Casimir bounds for a Heisenberg magnet on an infinite decorated chain of four sites per cell

Site i has spin sᵢ and spin vector Sᵢ (ħ = 1). H is the sum of h over all shifts of the site numbers by multiples of 4. Enclose the ground-state energy per cell, e₀, for
  (a) h = 2S₁·S₂ + 2S₁·S₄ + 3S₂·S₃ + 3S₄·S₅, with all spins 3/2
  (b) h = S₁·S₂ + S₁·S₄ + 2S₂·S₃ + 2S₄·S₅, with all spins 1/2
  (c) h = S₁·S₂ + S₁·S₄ + S₂·S₃ + S₄·S₅, with all spins 1
  (d) h = 3S₁·S₂ + 2S₁·S₄ + S₂·S₃ + S₄·S₅, with spin 1/2 on sites 1 and 3; 1 on sites 2 and 4

Bounds are rounded outwards (lower ones down, upper ones up). Percentages come from the rounded numbers as printed.

(a) Giving each term its own lowest eigenvalue, e₀ ≥ −75/2. Larger blocks can do better, and the addition of angular momenta solves some of them. Translates of a term count as the same term.

If the spins of two groups of sites add up to p ≥ q, the scalar product of their spin vectors is at least −q(p + 1). Allowing stars (a site with some of its neighbours), write h as the sum of the left sides in
  S₅·S₄ ≥ −(3/2)·(5/2) = −15/4
  3S₂·S₃ ≥ −3·(3/2)·(5/2) = −45/4
  2S₅·(S₄ + S₆ + S₈) ≥ −2·(3/2)·(11/2) = −33/2
The shared terms add up: 1 + 2 = 3 for S₄·S₅. So e₀ ≥ −63/2 = −31.5.

For an upper bound, take the state, repeated every eight sites, with
  S₁ + S₃ (spin 3) and S₂ coupled to spin 3/2 up, with scalar product −6 and ⟨S₁ᶻ⟩ = ⟨S₃ᶻ⟩ = 6/5, ⟨S₂ᶻ⟩ = −9/10
  S₄ + S₈ (spin 3) and S₅ coupled to spin 3/2 down, with scalar product −6 and ⟨S₄ᶻ⟩ = ⟨S₈ᶻ⟩ = −6/5, ⟨S₅ᶻ⟩ = 9/10
  the singlet S₆·S₇ = −15/4
In a group of sites at its largest spin p, Sᵢ acts as sᵢ/p times the group's spin, and an inner bond gives sᵢsⱼ. The moments follow from a rule: if spins p and q are coupled to total spin S with Sᶻ = S, the first has the mean z component [S(S+1) + p(p+1) − q(q+1)]/(2S + 2). A bond between separate factors of the state gives ⟨Sᵢᶻ⟩⟨Sⱼᶻ⟩. Two cells give e₀ ≤ [2·(−3) + 2·(6/5)·(−6/5) + 3·(−3) + 3·(−3) + 2·(−3) + 3·(−15/4) + 3·(−6/5)·(6/5)]/2 = −24.225.

Hence −31.5 ≤ e₀ ≤ −24.225, a gap of 30% of the trial energy's depth below the spectrum's mean (at 0).

(b) Term by term, e₀ ≥ −9/2.

Allowing stars, write h as the sum of the left sides in
  S₅·S₄ ≥ −(1/2)·(3/2) = −3/4
  2S₂·S₃ ≥ −2·(1/2)·(3/2) = −3/2
  S₅·(S₄ + S₆ + S₈) ≥ −(1/2)·(5/2) = −5/4
Here 1 + 1 = 2 for S₄·S₅. So e₀ ≥ −7/2 = −3.5.

For an upper bound, take the state, repeated every four sites, with
  the singlets S₂·S₃ = S₄·S₅ = −3/4
This gives ⟨h⟩ = 2·(−3/4) + 2·(−3/4) = −3.

Hence −3.5 ≤ e₀ ≤ −3, a gap of 17% of the trial energy's depth below the spectrum's mean (at 0). A ring of 12 sites gives −3.117 (uncertified).

(c) Term by term, e₀ ≥ −8.

Allowing stars, write h as the sum of the left sides in
  S₂·S₃ ≥ −1·2 = −2
  S₅·(S₄ + S₆ + S₈) ≥ −1·4 = −4
So e₀ ≥ −6.

For an upper bound, take the state, repeated every eight sites, with
  S₁ + S₃ (spin 2) and S₂ coupled to spin 1 down, with scalar product −3 and ⟨S₁ᶻ⟩ = ⟨S₃ᶻ⟩ = −3/4, ⟨S₂ᶻ⟩ = 1/2
  S₄ + S₆ + S₈ (spin 3) and S₅ + S₇ (spin 2) coupled to spin 1 up, with scalar product −8 and ⟨S₄ᶻ⟩ = ⟨S₆ᶻ⟩ = ⟨S₈ᶻ⟩ = 2/3, ⟨S₅ᶻ⟩ = ⟨S₇ᶻ⟩ = −1/2
Two cells give e₀ ≤ [−3/2 + (−3/4)·(2/3) − 3/2 − 4/3 − 4/3 − 4/3 − 4/3 + (2/3)·(−3/4)]/2 = −14/3 ≤ −4.6666.

Hence −6 ≤ e₀ ≤ −4.6666, a gap of 29% of the trial energy's depth below the spectrum's mean (at 0). A ring of 8 sites gives −5.577.

(d) Term by term, e₀ ≥ −7.

Allowing stars, write h as the sum of the left sides in
  S₁·(S₂ + S₄) ≥ −(1/2)·3 = −3/2
  S₅·(S₄ + S₆ + S₈) ≥ −(1/2)·4 = −2
  S₂·(S₁ + S₃) ≥ −2
Here 1 + 1 + 1 = 3 for S₁·S₂; 1 + 1 = 2 for S₁·S₄. So e₀ ≥ −11/2 = −5.5.

For an upper bound, take the state, repeated every four sites, with
  S₂ + S₄ (spin 2) and S₁ + S₃ (spin 1) coupled to spin 1 up, with scalar product −3 and ⟨S₁ᶻ⟩ = ⟨S₃ᶻ⟩ = −1/4, ⟨S₂ᶻ⟩ = ⟨S₄ᶻ⟩ = 3/4
This gives ⟨h⟩ = 3·(−3/4) + 2·(−3/4) − 3/4 + (3/4)·(−1/4) = −75/16 = −4.6875.

Hence −5.5 ≤ e₀ ≤ −4.6875, a gap of 17% of the trial energy's depth below the spectrum's mean (at 0). A ring of 8 sites gives −4.995.